Valence bonds for a Heisenberg magnet on a graph of five sites and seven bonds

Site i has spin sᵢ and spin vector Sᵢ (ħ = 1). Enclose the lowest level E₀ of total spin 1/2, for
  (a) H = S₁·S₂ + S₁·S₃ + S₁·S₄ + S₂·S₃ + S₂·S₄ + S₃·S₄ + S₄·S₅, with all spins 1/2
  (b) H = 5S₁·S₂ + 5S₁·S₃ + 4S₁·S₄ + 5S₂·S₃ + 4S₂·S₄ + 4S₃·S₄ + 2S₄·S₅, with all spins 1/2
  (c) H = S₁·S₂ + S₁·S₃ + S₁·S₄ + 2S₂·S₃ + 2S₂·S₄ + 2S₃·S₄ + S₄·S₅, with all spins 1/2
  (d) H = 2S₁·S₂ + 2S₁·S₃ + S₁·S₄ + 2S₂·S₃ + S₂·S₄ + S₃·S₄ + S₄·S₅, with all spins 1/2

(a) Let (i j) be the singlet ↑ᵢ↓ⱼ − ↓ᵢ↑ⱼ, and let the unpaired spin point up. A basis is a = (1 2)(3 4), b = (2 3)(4 5), c = (1 2)(4 5), d = (1 4)(2 3), e = (2 5)(3 4). The operator Tᵢⱼ = ½ − 2Sᵢ·Sⱼ is 1 minus the swap, and crossed bonds reduce by (1 3)(2 4) = (1 2)(3 4) + (1 4)(2 3) and (1 3)↑₂ = (1 2)↑₃ + (2 3)↑₁. It turns a, b, c, d, e into
  T₁₂: 2a, −c, 2c, −a, −a
  T₁₃: a + d, b + c, b + c, a + d, −a − b − c − d
  T₁₄: −d, −d, a + b + c + d + e, 2d, a + b + c + d + e
  T₂₃: −d, 2b, −b, 2d, −b
  T₂₄: a + d, b + e, −a − b − d − e, a + d, b + e
  T₃₄: 2a, −e, −a, −a, 2e
  T₄₅: −c, 2b, 2c, −b, −b
Here H = 7/4 + K/2 with K = −T₁₂ − T₁₃ − T₁₄ − T₂₃ − T₂₄ − T₃₄ − T₄₅, and
  Ka = −6a + c
  Kb = −6b + d
  Kc = a − 6c
  Kd = b − 6d
  Ke = a + b − 4e

The characteristic polynomial is x⁵ + 28x⁴ + 310x³ + 1696x² + 4585x + 4900 = (x + 4)(x + 5)²(x + 7)². The lowest root is −7. Hence E₀ = −7/4 = −1.75. The best single pairing, (1 3)(4 5), has −3/2, so resonance supplies about 14% of E₀. An eigenvector is −a + c.

(b) Here H = 29/4 + K/2 with K = −5T₁₂ − 5T₁₃ − 4T₁₄ − 5T₂₃ − 4T₂₄ − 4T₃₄ − 2T₄₅, and
  Ka = −27a + 2c
  Kb = −23b + 4d
  Kc = 4a − 23c
  Kd = 2b − 27d
  Ke = 6a + 4b + c + d − 16e

The characteristic polynomial is x⁵ + 116x⁴ + 5326x³ + 120916x² + 1356569x + 6012304 = (x + 16)(x² + 50x + 613)². The lowest root is −25 − 2√3 ≈ −28.4641. Hence E₀ = −21/4 − √3 ≈ −6.9821. The best single pairing, (1 4)(2 3), has −27/4, so resonance supplies about 3.3% of E₀.

(c) Here H = 5/2 + K/2 with K = −T₁₂ − T₁₃ − T₁₄ − 2T₂₃ − 2T₂₄ − 2T₃₄ − T₄₅, and
  Ka = −9a + c
  Kb = −9b + d
  Kc = 3a + 2b − 6c + d + e
  Kd = b − 9d
  Ke = a + b − 7e

The characteristic polynomial is x⁵ + 40x⁴ + 632x³ + 4924x² + 18888x + 28480 = (x + 8)(x + 10)(x³ + 22x² + 156x + 356). At x = −10 − u, x³ + 22x² + 156x + 356 is −(u³ + 8u² + 16u + 4), which has no zero for u ≥ 0. The factor x + 10 vanishes at −10 and x + 8 vanishes at −8. The lowest root is −10. Hence E₀ = −5/2 = −2.5. The best single pairing, (1 2)(3 4), has −9/4, so resonance supplies about 10% of E₀. An eigenvector is −b + d.

(d) Here H = 5/2 + K/2 with K = −2T₁₂ − 2T₁₃ − T₁₄ − 2T₂₃ − T₂₄ − T₃₄ − T₄₅, and
  Ka = −9a + c
  Kb = −9b + d
  Kc = a − 9c
  Kd = b − 9d
  Ke = 3a + 3b + c + d − 4e

The characteristic polynomial is x⁵ + 40x⁴ + 628x³ + 4816x² + 17920x + 25600 = (x + 4)(x + 8)²(x + 10)². The lowest root is −10. Hence E₀ = −5/2 = −2.5. The best single pairing, (1 4)(2 3), has −9/4, so resonance supplies about 10% of E₀. An eigenvector is −a + c.